Eight spin-polarized electrons on Haldane's sphere at 2l = 12 with V₃ repulsion

N = 8 spin-polarized electrons share the 13 orbitals of one Landau level on a sphere, a finite shell with l = 6. That is one flux quantum below the value 2l = 2 N − 3 of the Moore–Read ν = 1/2 state. With n_m the number of pairs of angular momentum 2l − m (m odd), and Haldane's pseudopotentials V_m as coefficients,
H = n₃.
Bound the ground-state energy E.

Bounds are rounded outwards (lower ones down, upper ones up), and the certificate's constant down. Gaps come from the printed numbers.

The 6 numbers n_m ≥ 0 sum to 28. Spread evenly over the pair states they give 6.821, the mean energy of all 1,287 states. The occupations 0011111111000 of the L_z orbitals give E ≤ 5.373. An unrestricted determinant (70 ms) gives E ≤ 5.294. The best vector in 73 occupation states (10 ms) gives E ≤ 5.004. Gaps to the best upper bound are given as shares of the 1.817 gained below that mean.

Minimizing ⟨H⟩ over mean n_m, under conditions that every state obeys, bounds E from below. The rank-k density multipole has the square G_k = 8 + 2 Σ R_k(m) n_m ≥ 0, where the 6j symbol in R_k(m) = 13(−1)^m{6 6 12−m; 6 6 k} makes it a polynomial in x = (12 − m)(13 − m)/84 − 1: R₁ = x, R₂ = (84 x² + x − 28)/55. The five holes form h_m = n_m − (3/13) w_m ≥ 0 pairs in a channel of w_m states, so n₁ ≥ 69/13, n₃ ≥ 57/13, n₅ ≥ 45/13 and so on.
The G_k with k ≤ 4 leave the bound at the trivial 0.
With G₁, …, G₅ alone, the minimum 1.539 has n₁ ≈ 10.35, n₃ ≈ 1.539, n₅ ≈ 7.38, n₉ ≈ 8.08 and n₁₁ ≈ 0.651, where R₅ ≈ −0.370, 0.263, −0.377, 0.325, −0.643 and G₁ = G₃ = G₄ = G₅ = 0. Dually, with rounded multipliers, every V_m ≥ 0.4095 + 0.6659 R₁ + 0.0633 R₃ + 1.0122 R₄ + 0.7412 R₅, and Σ R_k n_m ≥ −4, so E ≥ 28·0.4095 − 4·2.4826 ≥ 1.535.
With G₁, …, G₆ alone, the minimum 2.005 has n₁ ≈ 10.22, n₃ ≈ 2.0059, n₅ ≈ 6.38, n₇ ≈ 1.61, n₉ ≈ 6.53 and n₁₁ ≈ 1.25, where R₆ ≈ −0.204, −0.166, 0.076, 0.172, −0.455, 0.500 and G₁ = G₃ = G₄ = G₅ = G₆ = 0. Dually, again with rounded multipliers, every V_m ≥ 0.4842 + 0.6496 R₁ + 0.0449 R₃ + 0.8090 R₄ + 0.9807 R₅ + 0.4047 R₆, so E ≥ 28·0.4842 − 4·2.8889 ≥ 2.002.
Each row gives the bound, and the multipole that its minimum violates most, both from unrounded n_m.
conditions | E ≥ | gap | worst multipole | time
G_k, k ≤ 4 | 0.000 | 275% | G₅ = −7.4 | <1 ms
G_k, k ≤ 5 | 1.539 | 191% | G₆ = −2.3 | <1 ms
G_k, k ≤ 6 | 2.005 | 165% | all ≥ 0 | <1 ms
all G_k, holes | 4.384 | 34% | all ≥ 0 | 1 ms

A rounded certificate for the full linear program subtracts
h₃
from H, leaving the constant 4.38461 and pair energies ≥ 0.00000. So E ≥ 0 + 4.38461 ≥ 4.384. The best trial state's excess of 0.620 over that sits, by unrounded values, in h₃ (100%).

For cubic O, O†O + OO† has no three-body part, so it constrains the n_m too. Its positivity for O = a†a†a† (T1: 13 blocks up to 2×2, 20 ms) leaves the bound as it is. Adding O = a†a†a (T2: 17 blocks up to 6×6, 60 ms) gives 4.470 (gap 29%). In all, 4.470 ≤ E ≤ 5.004, with the lower bound from the run with T2, whose own certificate isn't printed.

The mean n_m at each optimum, and the structure factor from all the unrounded n_m (uncertified):
m | x | spread evenly | linear program | + T1, T2 | best trial
1 | 0.57 | 8.26 | 7.51 | 8.01 | 7.82
3 | 0.07 | 6.82 | 4.38 | 4.47 | 5.00
5 | −0.33 | 5.38 | 9.05 | 7.32 | 7.00
7 | −0.64 | 3.95 | 2.54 | 3.16 | 3.33
9 | −0.86 | 2.51 | 3.83 | 4.11 | 3.75
11 | −0.98 | 1.08 | 0.69 | 0.92 | 1.09
G_k/8 for k = 1, …, 12, linear program: 0, 0.47, 0.83, 0.41, 0.07, 0.37, 1.28, 0.40, 0, 0.48, 0.29, 0.39.
+ T1, T2: 0.00, 0.73, 0.58, 0.30, 0.22, 0.33, 1.07, 0.45, 0.20, 0.56, 0.27, 0.31.
Best trial: 0.02, 0.68, 0.55, 0.39, 0.25, 0.38, 0.92, 0.44, 0.24, 0.51, 0.32, 0.30.

With the same H and other fluxes:
2l | E ≥ | E ≤
10 | 6.818 | 6.819
11 | 5.666 | 5.667
12 | 4.470 | 5.004
13 | 3.737 | 4.364
The cusp E(11) + E(13) − 2E(12) lies between −0.605 and 1.091, which leaves its sign open.